# A lower bound from local energies: one Na–N σ bond and two unpaired electrons of NaN at 2.30 Å

NaN, with its nuclei 2.30 Å apart along z. We keep 4 electrons in 4 atom-centred combinations of ROHF/cc-pVTZ orbitals of the triplet, and freeze the other 14. They are 1 = s(Na), 2 = sp(N→Na), 3 = px(N), 4 = py(N). Only the Coulomb integrals (pp|qq) and the larger exchange integrals (pq|pq) are kept, and the mean field of the others is included in h.

H = Σ h_pq E_pq + ½ Σ (pq|rs) (E_pq E_rs − δ_qr E_ps), where E_pq = a†_p↑ a_q↑ + a†_p↓ a_q↓. It is defined by these rounded integrals, in units of 5 millihartree, with h_pq = h_qp and (pq|rs) = (qp|rs) = (rs|pq). Any others are zero.
h11 = −182, h22 = −461, h33 = −391, h44 = −391, h12 = −27
(11|11) = 45, (11|22) = 52, (11|33) = 48, (11|44) = 48, (22|22) = 154, (22|33) = 120, (22|44) = 120, (33|33) = 127, (33|44) = 114, (44|44) = 127
(23|23) = 14, (24|24) = 14, (34|34) = 6

Proved bounds are rounded outwards, and the gaps between them come from the printed numbers. Means, estimates and other approximate numbers below are rounded one at a time, so a list of them can miss its exact total in the last digit, and one that shows as zero may just be small. The bounds and gains that are used to compare choices come from unrounded coefficients, so a proof with rounded ones can differ from them. Choices that are combined are tuned again together, so their gains do not simply add.

The aim is to bound the lowest energy E with three up and one down electron from below, using only a guess at the sizes of the ground state's amplitudes.

## A trial state

For an upper bound use a Gutzwiller state ψ. Start from the determinant with these molecular orbitals, given as unnormalized combinations of orbitals 1 to 4:
two electrons in (7, 20, 0, 0)
one up electron in each of (0, 0, 1, 0) and (0, 0, 0, 1)
Expand it in occupations of the original orbitals, and multiply each term by g_p for every doubly occupied p, with g = (0.75, 0.8, 1, 1).
Let z1 be the number of electrons in orbital 1 minus one, m1 its up electrons minus its down electrons, and so on. Summing exactly over the determinants of ψ gives, after rounding,
⟨z⟩ ≈ (−0.71, 0.71, 0.00, 0.00)
⟨z²⟩ ≈ (0.73, 0.73, 0.00, 0.00)
The off-diagonal elements of h contribute −37.73 to its energy and the rest of H −975.32, both rounded up, so E ≤ −1013.05.

## One square for each pair of determinants

Choose any positive number u_I for each determinant I. If H connects I and J by the element t, take the vector v = u_J |I⟩ ± u_I |J⟩, with the sign of t. The nonnegative operator |t| v v†/(u_I u_J) has that same element, and has |t| u_J/u_I and |t| u_I/u_J on its diagonal. Subtracting one of these for every such pair leaves a diagonal operator, with the values
e_I = H_II − Σ_J |H_IJ| u_J/u_I, summed over J ≠ I.
So E is at least the lowest of these local energies, which is Barta's inequality. The off-diagonal elements of H are the h_pq, for an electron that moves between p and q, and the exchange integrals (pq|pq), for two opposite spins that change places or a pair that moves. Measure the local energies from −990, the lowest H_II, and write a determinant by what each orbital holds.

Taking every u = 1 gives Gershgorin's bound.

The lowest local energies are those of these determinants, and of any with the same sum:
|02↑↑⟩: 0 − 2·27 = −54
|↓↑↑↑⟩: 33 − 2·27 = −21
|↑↓↑↑⟩: 61 − 2·27 − 2·14 = −21
So E ≥ −990 − 54 = −1044. The mean local energy, weighted by u², is about 36.69.
That mean is the energy of u itself when the signs are ignored, so no choice of u can give a bound above it.

## Improving the guess

Raising u for a determinant raises its own local energy and lowers its neighbours'. So u should grow where the local energy is lowest. Take u to be a product of factors g^f, like a Jastrow factor, where each f is a simple function of the occupations. These are the families to try:
- each orbital's charge: z1, z2, z3, z4
- Gutzwiller factors: z1², z2², z3², z4²
- each orbital's spin: m1, m2, m3, m4
- spins across the strong hops: m1 m2
- charges across the strong hops: z1 z2
- both ends of a strong hop charged: z1² z2²
- other pairs of charges: z1 z3, z2 z3, z2 z4, z3 z4
- other coupled spins: m2 m3, m2 m4, m3 m4
A family is promising if it accounts for much of the variation in the local energy. So each round shows the share of its variance, weighted by u², that a least-squares fit gains from the family. But the bound depends only on the lowest local energies, so a family helps only if it tells those determinants from their neighbours. The last column is the lowest local energy with that family added, when all the g are tuned to make it highest (computed, not proved). We take the best by that column, for up to four rounds. After each choice we tune the g with a preference for values near 1, round them, and then adjust them in steps of 0.01 to raise the bound. That preference, as well as the rounding, can leave the bound below the value in the table.

## Round 1

| family | share of the variance | lowest local energy |
| --- | --- | --- |
| each orbital's charge | 80% | −30.3 |
| Gutzwiller factors | 13% | −40.0 |
| each orbital's spin | 7% | −54.0 |
| spins across the strong hops | 9% | −44.8 |
| charges across the strong hops | 0% | −40.0 |
| both ends of a strong hop charged | 0% | −40.0 |
| other pairs of charges | 6% | −54.0 |
| other coupled spins | 5% | −54.0 |

Take each orbital's charge. Tuning, rounding and adjusting the g gives
u = 0.75^(z1) · 1.34^(z2)

The lowest local energies are those of these determinants, and of any with the same sum, where the ratios are shown rounded:
|02↑↑⟩: 0 − 54·0.5597 ≈ −30.22
|↓↑↑↑⟩: 33 − 27·1.7867 − 27·0.5597 ≈ −30.35
|↑↓↑↑⟩: 61 − 27·1.7867 − 28·1.0000 − 27·0.5597 ≈ −30.35
So E ≥ −990 − 30.36 = −1020.36. The mean local energy, weighted by u², is about 15.75.

## Round 2

| family | share of the variance | lowest local energy |
| --- | --- | --- |
| Gutzwiller factors | 28% | −27.2 |
| each orbital's spin | 23% | −26.1 |
| spins across the strong hops | 25% | −27.2 |
| charges across the strong hops | 1% | −27.2 |
| both ends of a strong hop charged | 1% | −27.2 |
| other pairs of charges | 15% | −30.3 |
| other coupled spins | 16% | −26.1 |

Take each orbital's spin. Tuning, rounding and adjusting the g gives
u = 0.69^(z1) · 1.44^(z2) · 0.59^(m1) · 0.69^(m2) · 1.57^(m3) · 1.57^(m4)

The lowest local energies are those of these determinants, and of any with the same sum, where the ratios are shown rounded:
|02↑↑⟩: 0 − 27·0.56 − 27·0.41 ≈ −26.19
|↓↑↑↑⟩: 33 − 27·1.7845 − 27·0.4097 ≈ −26.24
|↑↑↑↓⟩: 53 − 14·5.177 − 6·1.000 ≈ −25.48
So E ≥ −990 − 26.25 = −1016.25. The mean local energy, weighted by u², is about −12.55.

## Round 3

| family | share of the variance | lowest local energy |
| --- | --- | --- |
| Gutzwiller factors | 37% | −24.3 |
| spins across the strong hops | 21% | −24.3 |
| charges across the strong hops | 21% | −24.3 |
| both ends of a strong hop charged | 21% | −24.3 |
| other pairs of charges | 7% | −26.1 |
| other coupled spins | 1% | −26.1 |

Take Gutzwiller factors. Tuning, rounding and adjusting the g gives
u = 0.58^(z1) · 1.72^(z2) · 0.59^(m1) · 0.69^(m2) · 1.57^(m3) · 1.57^(m4) · 0.87^(z1²) · 0.87^(z2²)

The lowest local energies are those of these determinants, and of any with the same sum, where the ratios are shown rounded:
|↓↑↑↑⟩: 33 − 27·1.9193 − 27·0.2182 ≈ −24.71
|↑↑↑↓⟩: 53 − 14·5.1773 − 6·1.0000 ≈ −25.48
|20↑↑⟩: 189 − 27·4.5820 − 27·3.3502 ≈ −25.17
So E ≥ −990 − 25.49 = −1015.49. The mean local energy, weighted by u², is about −15.09.

## Round 4

| family | share of the variance | lowest local energy |
| --- | --- | --- |
| spins across the strong hops | 0% | −24.3 |
| charges across the strong hops | 0% | −24.3 |
| both ends of a strong hop charged | 0% | −24.3 |
| other pairs of charges | 0% | −24.3 |
| other coupled spins | 0% | −24.3 |

None of these beats the previous table's best by more than 2 millihartree, so stop.

## Where the slack is

The bound is about 2.44 below the upper bound. In ψ the squares account for 1.21 of that, and local energies above the lowest for 1.22. Rounding accounts for the remaining 0.01. A perfect u would give about −1014.34 (computed, not proved), which is the lowest energy if every off-diagonal element of H is made negative. That is E itself, to these digits, so the fermions' signs cost nothing here.

## Result

So −1015.49 ≤ E ≤ −1013.05 is proved for this Hamiltonian. The window is 2.44 wide (about 12 millihartree). Diagonalizing in floating point gives E ≈ −1014.34, which isn't part of the proof.

# The same method for one Na–N σ bond and two unpaired electrons of NaN at 2.75 Å

NaN, with its nuclei 2.75 Å apart along z. We keep 4 electrons in 4 atom-centred combinations of ROHF/cc-pVTZ orbitals of the triplet, and freeze the other 14. They are 1 = s(Na), 2 = sp(N→Na), 3 = px(N), 4 = py(N). Only the Coulomb integrals (pp|qq) and the larger exchange integrals (pq|pq) are kept, and the mean field of the others is included in h.

H = Σ h_pq E_pq + ½ Σ (pq|rs) (E_pq E_rs − δ_qr E_ps), where E_pq = a†_p↑ a_q↑ + a†_p↓ a_q↓. It is defined by these rounded integrals, in units of 5 millihartree, with h_pq = h_qp and (pq|rs) = (qp|rs) = (rs|pq). Any others are zero.
h11 = −171, h22 = −421, h33 = −385, h44 = −385, h12 = −18
(11|11) = 47, (11|22) = 49, (11|33) = 44, (11|44) = 44, (22|22) = 144, (22|33) = 118, (22|44) = 118, (33|33) = 129, (33|44) = 116, (44|44) = 129
(23|23) = 10, (24|24) = 10, (34|34) = 6

The aim is to bound the lowest energy E with three up and one down electron from below, using only a guess at the sizes of the ground state's amplitudes.

## A trial state

For an upper bound use a Gutzwiller state ψ. Start from the determinant with these molecular orbitals, given as unnormalized combinations of orbitals 1 to 4:
two electrons in (2, 5, 0, 0)
one up electron in each of (0, 0, 1, 0) and (0, 0, 0, 1)
Expand it in occupations of the original orbitals, and multiply each term by g_p for every doubly occupied p, with g = (0.7, 0.7, 1, 1).
Summing exactly over the determinants of ψ gives, after rounding,
⟨z⟩ ≈ (−0.58, 0.58, 0.00, 0.00)
⟨z²⟩ ≈ (0.61, 0.61, 0.00, 0.00)
The off-diagonal elements of h contribute −28.4308 to its energy and the rest of H −897.4495, both rounded up, so E ≤ −925.88.

## One square for each pair of determinants

The off-diagonal elements of H are the h_pq, for an electron that moves between p and q, and the exchange integrals (pq|pq), for two opposite spins that change places or a pair that moves. Measure the local energies from −906, the lowest H_II, and write a determinant by what each orbital holds.

Taking every u = 1 gives Gershgorin's bound.

The lowest local energies are those of these determinants, and of any with the same sum:
|02↑↑⟩: 0 − 2·18 = −36
|↓↑↑↑⟩: 7 − 2·18 = −29
|↑↓↑↑⟩: 27 − 2·18 − 2·10 = −29
So E ≥ −906 − 36 = −942. The mean local energy, weighted by u², is about 18.56.

## Improving the guess

Take u to be a product of factors g^f, like a Jastrow factor, where each f is a simple function of the occupations. These are the families to try:
- each orbital's charge: z1, z2, z3, z4
- Gutzwiller factors: z1², z2², z3², z4²
- each orbital's spin: m1, m2, m3, m4
- spins across the strong hops: m1 m2
- charges across the strong hops: z1 z2
- both ends of a strong hop charged: z1² z2²
- other pairs of charges: z1 z3, z2 z3, z2 z4, z3 z4
- other coupled spins: m2 m3, m2 m4, m3 m4
The last column is the lowest local energy with that family added, when all the g are tuned to make it highest (computed, not proved).

## Round 1

| family | share of the variance | lowest local energy |
| --- | --- | --- |
| each orbital's charge | 70% | −29.7 |
| Gutzwiller factors | 25% | −32.7 |
| each orbital's spin | 6% | −36.0 |
| spins across the strong hops | 7% | −33.9 |
| charges across the strong hops | 1% | −32.7 |
| both ends of a strong hop charged | 1% | −32.7 |
| other pairs of charges | 7% | −36.0 |
| other coupled spins | 5% | −36.0 |

Take each orbital's charge. Tuning, rounding and adjusting the g gives
u = 0.91^(z1) · 1.11^(z2)

The lowest local energies are those of these determinants, and of any with the same sum, where the ratios are shown rounded:
|02↑↑⟩: 0 − 36·0.8198 ≈ −29.51
|↓↑↑↑⟩: 7 − 18·1.2198 − 18·0.8198 ≈ −29.71
|↑↓↑↑⟩: 27 − 18·1.2198 − 20·1.0000 − 18·0.8198 ≈ −29.71
So E ≥ −906 − 29.72 = −935.72. The mean local energy, weighted by u², is about 12.89.

## Round 2

| family | share of the variance | lowest local energy |
| --- | --- | --- |
| Gutzwiller factors | 32% | −24.1 |
| each orbital's spin | 8% | −24.9 |
| spins across the strong hops | 9% | −24.1 |
| charges across the strong hops | 1% | −24.1 |
| both ends of a strong hop charged | 1% | −24.1 |
| other pairs of charges | 9% | −29.7 |
| other coupled spins | 7% | −24.9 |

Take Gutzwiller factors. Tuning, rounding and adjusting the g gives
u = 0.63^(z1) · 1.56^(z2) · 0.78^(z1²) · 0.77^(z2²)

The lowest local energies are those of these determinants, and of any with the same sum, where the ratios are shown rounded:
|02↑↑⟩: 0 − 36·0.6724 ≈ −24.21
|↓↑↑↑⟩: 7 − 18·1.49 − 18·0.24 ≈ −24.14
|↑↓↑↑⟩: 27 − 18·1.49 − 20·1.00 − 18·0.24 ≈ −24.14
So E ≥ −906 − 24.21 = −930.21. The mean local energy, weighted by u², is about 3.76.

## Round 3

| family | share of the variance | lowest local energy |
| --- | --- | --- |
| each orbital's spin | 15% | −21.6 |
| spins across the strong hops | 9% | −24.1 |
| charges across the strong hops | 3% | −24.1 |
| both ends of a strong hop charged | 3% | −24.1 |
| other pairs of charges | 3% | −24.1 |
| other coupled spins | 18% | −21.6 |

Take each orbital's spin. Tuning, rounding and adjusting the g gives
u = 0.62^(z1) · 1.62^(z2) · 0.81^(z1²) · 0.81^(z2²) · 0.61^(m1) · 0.75^(m2) · 1.48^(m3) · 1.48^(m4)

The lowest local energies are those of these determinants, and of any with the same sum, where the ratios are shown rounded:
|↓↑↑↑⟩: 7 − 18·1.3943 − 18·0.2042 ≈ −21.77
|↑↑↑↓⟩: 23 − 10·3.89404 − 6·1.00000 ≈ −21.94
|↑↓↑↑⟩: 27 − 18·2.1078 − 18·0.3087 − 20·0.2568 ≈ −21.63
So E ≥ −906 − 21.95 = −927.95. The mean local energy, weighted by u², is about −12.54.

## Round 4

| family | share of the variance | lowest local energy |
| --- | --- | --- |
| spins across the strong hops | 1% | −21.6 |
| charges across the strong hops | 1% | −21.6 |
| both ends of a strong hop charged | 1% | −21.6 |
| other pairs of charges | 1% | −21.6 |
| other coupled spins | 1% | −21.6 |

None of these beats the previous table's best by more than 2 millihartree, so stop.

## Where the slack is

The bound is about 2.07 below the upper bound. In ψ the squares account for 1.64 of that, and local energies above the lowest for 0.43. A perfect u would give about −927.55 (computed, not proved), which is the lowest energy if every off-diagonal element of H is made negative. That is E itself, to these digits, so the fermions' signs cost nothing here.

## Result

So −927.95 ≤ E ≤ −925.88 is proved for this Hamiltonian. The window is 2.07 wide (about 10 millihartree). Diagonalizing in floating point gives E ≈ −927.55, which isn't part of the proof.

# The same method for one Na–N σ bond and two unpaired electrons of NaN at 3.25 Å

NaN, with its nuclei 3.25 Å apart along z. We keep 4 electrons in 4 atom-centred combinations of ROHF/cc-pVTZ orbitals of the triplet, and freeze the other 14. They are 1 = s(Na), 2 = sp(N→Na), 3 = px(N), 4 = py(N). Only the Coulomb integrals (pp|qq) and the larger exchange integrals (pq|pq) are kept, and the mean field of the others is included in h.

H = Σ h_pq E_pq + ½ Σ (pq|rs) (E_pq E_rs − δ_qr E_ps), where E_pq = a†_p↑ a_q↑ + a†_p↓ a_q↓. It is defined by these rounded integrals, in units of 5 millihartree, with h_pq = h_qp and (pq|rs) = (qp|rs) = (rs|pq). Any others are zero.
h11 = −157, h22 = −395, h33 = −381, h44 = −381, h12 = −12
(11|11) = 47, (11|22) = 44, (11|33) = 40, (11|44) = 40, (22|22) = 136, (22|33) = 117, (22|44) = 117, (33|33) = 131, (33|44) = 118, (44|44) = 131
(23|23) = 8, (24|24) = 8, (34|34) = 7

The aim is to bound the lowest energy E with three up and one down electron from below, using only a guess at the sizes of the ground state's amplitudes.

## A trial state

For an upper bound use a Gutzwiller state ψ. Start from the determinant with these molecular orbitals, given as unnormalized combinations of orbitals 1 to 4:
two electrons in (2, 5, 0, 0)
one up electron in each of (0, 0, 1, 0) and (0, 0, 0, 1)
Expand it in occupations of the original orbitals, and multiply each term by g_p for every doubly occupied p, with g = (0.5, 0.5, 1, 1).
Summing exactly over the determinants of ψ gives, after rounding,
⟨z⟩ ≈ (−0.42, 0.42, 0.00, 0.00)
⟨z²⟩ ≈ (0.44, 0.44, 0.00, 0.00)
The off-diagonal elements of h contribute −19.319 to its energy and the rest of H −851.945, both rounded up, so E ≤ −871.26.

## One square for each pair of determinants

The off-diagonal elements of H are the h_pq, for an electron that moves between p and q, and the exchange integrals (pq|pq), for two opposite spins that change places or a pair that moves. Measure the local energies from −861, the lowest H_II, and write a determinant by what each orbital holds.

Taking every u = 1 gives Gershgorin's bound.

The lowest local energies are those of these determinants, and of any with the same sum:
|↓↑↑↑⟩: 0 − 2·12 = −24
|02↑↑⟩: 8 − 2·12 = −16
|↑↓↑↑⟩: 16 − 2·12 − 2·8 = −24
So E ≥ −861 − 24 = −885. The mean local energy, weighted by u², is about 17.69.

## Improving the guess

Take u to be a product of factors g^f, like a Jastrow factor, where each f is a simple function of the occupations. These are the families to try:
- each orbital's charge: z1, z2, z3, z4
- Gutzwiller factors: z1², z2², z3², z4²
- each orbital's spin: m1, m2, m3, m4
- spins across the strong hops: m1 m2
- charges across the strong hops: z1 z2
- both ends of a strong hop charged: z1² z2²
- other pairs of charges: z1 z3, z2 z3, z2 z4, z3 z4
- other coupled spins: m2 m3, m2 m4, m3 m4
The last column is the lowest local energy with that family added, when all the g are tuned to make it highest (computed, not proved).

## Round 1

| family | share of the variance | lowest local energy |
| --- | --- | --- |
| each orbital's charge | 59% | −24.0 |
| Gutzwiller factors | 38% | −20.3 |
| each orbital's spin | 6% | −19.0 |
| spins across the strong hops | 3% | −20.3 |
| charges across the strong hops | 2% | −20.3 |
| both ends of a strong hop charged | 2% | −20.3 |
| other pairs of charges | 10% | −24.0 |
| other coupled spins | 6% | −19.0 |

Take each orbital's spin. Tuning, rounding and adjusting the g gives
u = 0.62^(m1) · 0.78^(m2) · 1.44^(m3) · 1.44^(m4)

The lowest local energies are those of these determinants, and of any with the same sum, where the ratios are shown rounded:
|↓↑↑↑⟩: 0 − 24·0.795 ≈ −19.08
|↑↑↑↓⟩: 15 − 8·3.4083 − 7·1.0000 ≈ −19.27
|↑↓↑↑⟩: 16 − 24·1.2581 − 16·0.2934 ≈ −18.89
So E ≥ −861 − 19.27 = −880.27. The mean local energy, weighted by u², is about 12.84.

## Round 2

| family | share of the variance | lowest local energy |
| --- | --- | --- |
| each orbital's charge | 59% | −19.0 |
| Gutzwiller factors | 36% | −18.0 |
| spins across the strong hops | 21% | −18.0 |
| charges across the strong hops | 21% | −18.0 |
| both ends of a strong hop charged | 21% | −18.0 |
| other pairs of charges | 9% | −19.0 |
| other coupled spins | 4% | −19.0 |

Take Gutzwiller factors. Tuning, rounding and adjusting the g gives
u = 0.62^(m1) · 0.79^(m2) · 1.43^(m3) · 1.43^(m4) · 0.97^(z1²) · 0.98^(z2²)

The lowest local energies are those of these determinants, and of any with the same sum, where the ratios are shown rounded:
|02↑↑⟩: 8 − 12·1.340 − 12·0.826 ≈ −17.99
|↑↑↑↓⟩: 15 − 8·3.2766 − 7·1.0000 ≈ −18.21
|↑↓↑↑⟩: 16 − 24·1.2112 − 16·0.3052 ≈ −17.95
So E ≥ −861 − 18.22 = −879.22. The mean local energy, weighted by u², is about 12.02.

## Round 3

| family | share of the variance | lowest local energy |
| --- | --- | --- |
| each orbital's charge | 59% | −12.8 |
| spins across the strong hops | 0% | −18.0 |
| charges across the strong hops | 0% | −18.0 |
| both ends of a strong hop charged | 0% | −18.0 |
| other pairs of charges | 0% | −18.0 |
| other coupled spins | 0% | −18.0 |

Take each orbital's charge. Tuning, rounding and adjusting the g gives
u = 0.64^(m1) · 0.85^(m2) · 1.36^(m3) · 1.36^(m4) · 0.7^(z1²) · 0.73^(z2²) · 0.65^(z1) · 1.52^(z2) · 1.01^(z3) · 1.01^(z4)

The lowest local energies are those of these determinants, and of any with the same sum, where the ratios are shown rounded:
|02↑↑⟩: 8 − 12·1.1114 − 12·0.6301 ≈ −12.90
|↑↓↑↑⟩: 16 − 12·1.587 − 16·0.391 − 12·0.290 ≈ −12.78
|↑02↑⟩: 41 − 12·2.978 − 8·2.265 ≈ −12.86
So E ≥ −861 − 12.9 = −873.9. The mean local energy, weighted by u², is about −2.93.

## Round 4

| family | share of the variance | lowest local energy |
| --- | --- | --- |
| spins across the strong hops | 3% | −12.8 |
| charges across the strong hops | 3% | −12.8 |
| both ends of a strong hop charged | 3% | −12.8 |
| other pairs of charges | 3% | −12.8 |
| other coupled spins | 3% | −12.8 |

None of these beats the previous table's best by more than 2 millihartree, so stop.

## Where the slack is

The bound is about 2.64 below the upper bound. In ψ the squares account for 2.55 of that, and local energies above the lowest for 0.09. A perfect u would give about −873.79 (computed, not proved), which is the lowest energy if every off-diagonal element of H is made negative. That is E itself, to these digits, so the fermions' signs cost nothing here.

## Result

So −873.90 ≤ E ≤ −871.26 is proved for this Hamiltonian. The window is 2.64 wide (about 13 millihartree). Diagonalizing in floating point gives E ≈ −873.79, which isn't part of the proof.